Bounds on the lowest ²B₂ and ⁴B₂ levels of three electrons on charges 3/2, 1/2 and 3/2 (isosceles triangle with apex angle 90°, R = 2.5 bohr)

Three electrons move in the continuum around fixed point charges: X(1) and X(3) are each a distance R from X(2), at an angle of 90°, where R = 2.5. In atomic units Ĥ = h₁ + h₂ + h₃ + 1/r₁₂ + 1/r₁₃ + 1/r₂₃, with h = −∇²/2 − (3/2)/r_X(1) − (1/2)/r_X(2) − (3/2)/r_X(3). Energies omit the Coulomb energy among the centres, 2·(3/4)/2.5 + (9/4)/3.536 ≈ 1.236. The point group is C2v, with X(1) at (0, 1.77, −0.25), X(2) at (0, 0, 1.52) and X(3) at (0, −1.77, −0.25). In each of the sectors ²B₂ (transforming like y) and ⁴B₂, the levels are E₀ ≤ E₁ ≤ …, with each multiplet counted once. Enclose E₀.

Bounds are rounded outwards (lower ones and ρ down, upper ones up). Percentage gaps come from the printed numbers.

The simplest bound unites the centres. With the hydrogen-like g_A = −∇²/2 − 3.5/r_A, h = (3/7)g_X(1) + (1/7)g_X(2) + (3/7)g_X(3), so dropping the repulsion and filling each g's shells gives at least −13.78125 for doublets (1s² 2s) and −9.1875 for quartets (1s 2s 2p). The states of h below −0.319 are counted by the eigenvalues above 1 of its Birman–Schwinger kernel. Expanding that in 1518 Sturmians, with a bound on the rest, shows that eigenvalue number 28 is at most 0.974, so there are only 27: 11×a₁ + 7×b₂ + 6×b₁ + 3×a₂. Gaussian orbitals |i⟩ approximate those, and 5×a₁ + 3×b₁ + 3×b₂ + a₂ more allow for correlation. Bounds on their residuals prove h ≥ Σ eᵢ|i⟩⟨i| − 0.319(1 − P), where P projects on all 39. These are the main ones used below, with their radius about the centre of charge, their mean inverse distance from each kind of centre (which shows where they sit) and their e:

orbital | √⟨r²⟩ | ⟨1/r_X(1)⟩ | ⟨1/r_X(2)⟩ | e
1a₁ | 1.93 | 0.85 | 0.45 | −1.8135
1b₂ | 2.08 | 0.93 | 0.40 | −1.7118
2a₁ | 2.31 | 0.47 | 0.80 | −1.0450
1b₁ | 2.75 | 0.39 | 0.38 | −0.8873
3a₁ | 2.7 | 0.46 | 0.34 | −0.8641
4a₁ | 3.9 | 0.33 | 0.29 | −0.7240
2b₂ | 3.4 | 0.37 | 0.38 | −0.6913
1a₂ | 3.5 | 0.36 | 0.30 | −0.6617
5a₁ | 4.0 | 0.28 | 0.33 | −0.5611

Without repulsion a configuration has its bare energy, the sum of its e. Bazley's projection restores part of the repulsion: by Cauchy–Schwarz, 1/r₁₂ is at least the operator that is (Q r₁₂ Q)⁻¹ on a set Q of orbital pairs and 0 elsewhere. One use of it is to split Ĥ into pairs, as half the sum of hᵢ + hⱼ + 2/rᵢⱼ. Each term is then above −2.941 (³B₂) as a triplet and −2.949 (¹A₁) as a singlet. That gives (3/4)(−2.941 − 2.949) ≥ −4.418 for doublets, which have on average 3/2 pairs of each kind, and (3/2)(−2.941) ≥ −4.412 for quartets, whose three pairs are all triplets. With the three projected repulsions kept together, a state with an electron outside P is only known to lie above the other two electrons' bound plus that electron's −0.319. That is a ceiling on the bounds, at −3.246 − 0.319 = −3.565 for doublets and −3.228 − 0.319 = −3.547 for quartets. With all pairs in Q, the sectors with the lowest bounds are:

sector | lowest configuration | bare | configurations | E₀ ≥
²B₂ | (1a₁)² 1b₂ | −1.8135 − 1.8135 − 1.7118 = −5.3388 | 5012 | −4.002
²A₁ | 1a₁ (1b₂)² | −1.8135 − 1.7118 − 1.7118 = −5.2371 | 5232 | −3.887
²B₁ | (1a₁)² 1b₁ | −1.8135 − 1.8135 − 0.8873 = −4.5143 | 4868 | ceiling
²A₂ | 1a₁ 1b₂ 1b₁ | −1.8135 − 1.7118 − 0.8873 = −4.4126 | 4648 | ceiling
⁴B₂ | 1a₁ 1b₂ 2a₁ | −1.8135 − 1.7118 − 1.0450 = −4.5703 | 2316 | −3.580
⁴A₂ | 1a₁ 1b₂ 1b₁ | −1.8135 − 1.7118 − 0.8873 = −4.4126 | 2248 | ceiling
⁴A₁ | 1a₁ 1b₂ 2b₂ | −1.8135 − 1.7118 − 0.6913 = −4.2166 | 2312 | ceiling
⁴B₁ | 1a₁ 1b₂ 1a₂ | −1.8135 − 1.7118 − 0.6617 = −4.1870 | 2263 | ceiling

The next bare energies in ²B₂ are 1a₁ 1b₂ 2a₁ at −4.5703, 1a₁ 1b₂ 3a₁ at −4.3894 and (1a₁)² 2b₂ at −4.3183. The next bare energies in ⁴B₂ are 1a₁ 1b₂ 3a₁ at −4.3894, 1a₁ 1b₂ 4a₁ at −4.2493 and 1a₁ 1b₂ 5a₁ at −4.0864. With Q limited to pairs of the lowest orbitals (50 s in all), the ceiling and the first two levels' bounds are:

orbitals | ²B₂ ceiling | E₀ ≥ | E₁ ≥ | ⁴B₂ ceiling | E₀ ≥ | E₁ ≥
2 | −3.580 | −4.287 | −4.106 | −3.561 | −4.287 | −4.106
3 | −3.579 | −4.105 | −4.071 | −3.559 | −4.105 | −3.964
4 | −3.578 | −4.105 | −4.069 | −3.559 | −4.105 | −3.964
6 | −3.572 | −4.056 | −3.944 | −3.554 | −3.796 | −3.739
9 | −3.572 | −4.048 | −3.795 | −3.552 | −3.795 | −3.738
13 | −3.571 | −4.047 | −3.689 | −3.552 | −3.688 | −3.648
27 | −3.570 | −4.040 | ceiling | −3.551 | −3.597 | ceiling
33 | −3.567 | −4.026 | ceiling | −3.548 | −3.588 | ceiling
39 | −3.565 | −4.002 | ceiling | −3.547 | −3.580 | ceiling

For a normalized ψ of K symmetrized correlated Gaussians, λ = ⟨Ĥ⟩ is an upper bound and r = (Ĥ − λ)ψ is the residual. If λ < ρ ≤ E₁, then (Ĥ − E₀)(Ĥ − ρ) ≥ 0, which gives Temple's E₀ ≥ λ − ‖r‖²/(ρ − λ). Even with half its kinetic energy, h is certified to stay above −3.3. So with T the electrons' kinetic energy and any s > 0, Ĥ + c ≥ (T + s)/2 for c = 9.9 + s/2. Dividing the product by Ĥ + c discounts the residual's short wavelengths, and gives the weighted bound E₀ ≥ λ − μ(ρ + c)/(ρ − λ) for a certified μ ≥ 2⟨r|(T + s)⁻¹|r⟩. Both norms are rounded up far enough to cover the rounding of λ.

²B₂ has ρ = −3.565, s = 2 and c = 10.9:

K | λ | ‖r‖² | μ | Temple's bound | weighted bound | seconds
2 | −3.771 | 3.07 | 0.234 | −18.7 | −12.103 | 0.2
4 | −3.888 | 2.90 | 0.120 | −12.87 | −6.614 | 0.5
8 | −3.932 | 2.04 | 0.0417 | −9.50 | −4.766 | 1.1
16 | −3.949 | 1.17 | 0.0163 | −7.00 | −4.261 | 3.1
32 | −3.9560 | 0.695 | 0.00487 | −5.74 | −4.0474 | 8.3
64 | −3.9578 | 0.423 | 0.00152 | −5.04 | −3.9862 | 24
128 | −3.95835 | 0.231 | 0.000331 | −4.546 | −3.96453 | 87

In the last row ρ − λ = 0.39335, so the weighted bound subtracts 0.000331·7.335/0.39335 ≤ 0.00618.

⁴B₂ has ρ = −3.547, s = 2 and c = 10.9:

K | λ | ‖r‖² | μ | Temple's bound | weighted bound | seconds
2 | −3.469 | 2.90 | 0.126 | no bound | no bound | 0.3
4 | −3.514 | 1.96 | 0.0591 | no bound | no bound | 0.5
8 | −3.543 | 1.51 | 0.0326 | no bound | no bound | 1.1
16 | −3.559 | 1.17 | 0.0142 | −101.1 | −12.261 | 2.7
32 | −3.566 | 0.632 | 0.00425 | −36.9 | −5.211 | 7.8
64 | −3.567 | 0.432 | 0.00123 | −25.2 | −4.020 | 25
128 | −3.568 | 0.221 | 0.000317 | −14.1 | −3.679 | 88

In the last row ρ − λ = 0.021, so the weighted bound subtracts 0.000317·7.353/0.021 ≤ 0.111.

Here are the lower bounds together. In brackets is each one's gap to the best upper bound, relative to the ionization energy (the ion's ground energy, from a separate trial function, less this level's upper bound: −3.240 + 3.958 = 0.718 for ²B₂) and the mean electron repulsion (0.911 for ⁴B₂).

method | ²B₂ | ⁴B₂
united centres | −13.782 (1368%) | −9.188 (617%)
bare | −5.3388 (192%) | −4.5703 (110%)
pairs | −4.418 (64%) | −4.412 (93%)
Bazley, 39 orbitals | −4.002 (6.1%) | −3.580 (1.3%)
Temple | −4.546 (82%) | −14.1 (1156%)
weighted | −3.96453 (0.86%) | −3.679 (12%)
E₀ ∈ | [−3.96453, −3.95835] | [−3.580, −3.568]

⁴B₂ − ²B₂ is in [0.37835, 0.39653], and the first row whose bound on ⁴B₂ proves that order is "Bazley, 39 orbitals". Adding at least 1.236 for the centres puts ⁴B₂ above −2.344, at least 0.031 above separated centres with one 1s electron on a charge 3/2, one 1s electron on another charge 3/2 and one 1s electron on a charge 1/2 (−9/8 − 9/8 − 1/8 = −2.375). The lowest doublet is ²B₂, as the same methods give ²A₁ ≥ −3.887 and at least −3.565 in every other sector. The lowest quartet is ⁴B₂, as the same methods give at least −3.547 in every other sector. The last trial functions have these means, which are not bounds (Σ runs over the electrons or their pairs, and equivalent centres are averaged):

state | kinetic energy | r₁₂ | Σ1/rᵢⱼ | Σ1/r_X(1) | Σ1/r_X(2)
²B₂ | 2.576 | 3.14 | 1.231 | 2.370 | 1.310
⁴B₂ | 2.639 | 3.71 | 0.911 | 2.127 | 1.475